(s + p)⊗t₁ᵤ pseudo-Jahn–Teller model: second level of a sector

A level |s⟩ (σz = −1) and three degenerate levels |i⟩ (σz = +1) are mixed by three degenerate vibrations aᵢ. Their number of quanta, N = Σaᵢ†aᵢ, has no cut-off, and in units of one quantum
H = N + 0.1σz + Σᵢ(|s⟩⟨i| + |i⟩⟨s|)(aᵢ + aᵢ†).
Enclose the second-lowest eigenvalue E among the states that H connects to |s⟩ with no quanta.

Bounds are rounded outwards (lower ones down, upper ones up). Gaps come from the printed numbers.

Rotations and reflections leave one state for each N: (Σaᵢ†²)ʲ on the starting state for N = 2j, and Σaᵢ†|i⟩⟨s| on that for N = 2j+1. Raising an |s⟩ state gives Σaᵢaᵢ† = N + 3 as the squared norm, and lowering it gives N. In this chain d(n) = ⟨n|H|n⟩ and β(n) = ⟨n−1|H|n⟩², counting sites from 0.
d(2j) = 2j − 0.1, β(2j) = 2j.
d(2j+1) = (2j+1) + 0.1 = 2j + 1.1, β(2j+1) = 2j+3.
Thus d = −0.1, 1.1, 1.9, 3.1, 3.9, 5.1, 5.9, 7.1, … and β = 0, 3, 2, 5, 4, 7, 6, 9, ….

For any weight q > 0, a link can lower the energy by at most qψ(n)² + (β/q)ψ(n−1)², by a completed square. So H ≥ diag R, with R(n) = d(n) − q(n) − β(n+1)/q(n+1) and q(0) = 0. For the tail, q(2j) = 0.625(2j) and q(2j+1) = 0.5(2j+3) give
R(2j) = 2j − 0.1 − 0.625(2j) − 2 = 0.75j − 2.1,
R(2j+1) = 2j + 1.1 − 0.5(2j+3) − 1.6 = j − 2.
Beyond site 9, R(n) ≥ R(10) = 1.65 ≥ x = −0.394, so there the pivots of H − x, eliminated inwards by p(n) = d(n) − x − β(n+1)/p(n+1), are at least q(n). From q(10) = 6.25, rounding down:
p(9): 9.494 − 10/6.25 → 7.894
p(8): 8.294 − 11/7.894 → 6.9
p(7): 7.494 − 8/6.9 → 6.334
p(6): 6.294 − 9/6.334 → 4.873
p(5): 5.494 − 6/4.873 → 4.262
p(4): 4.294 − 7/4.262 → 2.651
p(3): 3.494 − 4/2.651 → 1.985
p(2): 2.294 − 5/1.985 → −0.225
p(1): 1.494 + 2/0.225 → 10.382
p(0): 0.294 − 3/10.382 → 0.005
With one negative pivot, Sylvester's law of inertia allows at most one level below x, so E ≥ −0.394.

Cutting the chain after site 9 can only raise each level (Ritz). At x = −0.392, rounding up:
p(9): 9.492 → 9.492
p(8): 8.292 − 11/9.492 → 7.134
p(7): 7.492 − 8/7.134 → 6.371
p(6): 6.292 − 9/6.371 → 4.88
p(5): 5.492 − 6/4.88 → 4.263
p(4): 4.292 − 7/4.263 → 2.65
p(3): 3.492 − 4/2.65 → 1.983
p(2): 2.292 − 5/1.983 → −0.229
p(1): 1.492 + 2/0.229 → 10.226
p(0): 0.292 − 3/10.226 → −0.001
Two are negative, so E < −0.392.

Likewise, with more digits and enough sites to converge, for levels 1 to 3:
level | uncoupled | lower | upper
1 | −0.1 | −1.6776 | −1.6775
2 | 1.1 | −0.3927 | −0.3926
3 | 1.9 | 0.9447 | 0.9448
Levels 1 and 2 stay at least 1.28 apart.

Levels 1 to 3 have the mean spacing D ≈ 1.31. Each row is a separate certificate, whose pivots keep more digits than the worked ones.
last site kept | lower (pivots) | upper (chain cut there) | gap/D | time
1 | −1.35 (tail) | 2.34 | 2.8 | 3 ms
3 | −0.60 (tail) | 0.11 | 0.54 | 3 ms
5 | −0.421 | −0.333 | 0.067 | 3 ms
7 | −0.3946 | −0.3893 | 0.0040 | 4 ms
10 | −0.392673 | −0.392650 | 1.8e-5 | 3 ms
13 | −0.392662714 | −0.392662693 | 1.6e-8 | 4 ms
(tail): set by the least R further out.

The uncertified eigenvector's largest weights are 30% on site 3, 23% on site 2 and 21% on site 0, with ⟨N⟩ ≈ 2.48 and ⟨σz⟩ ≈ −0.260.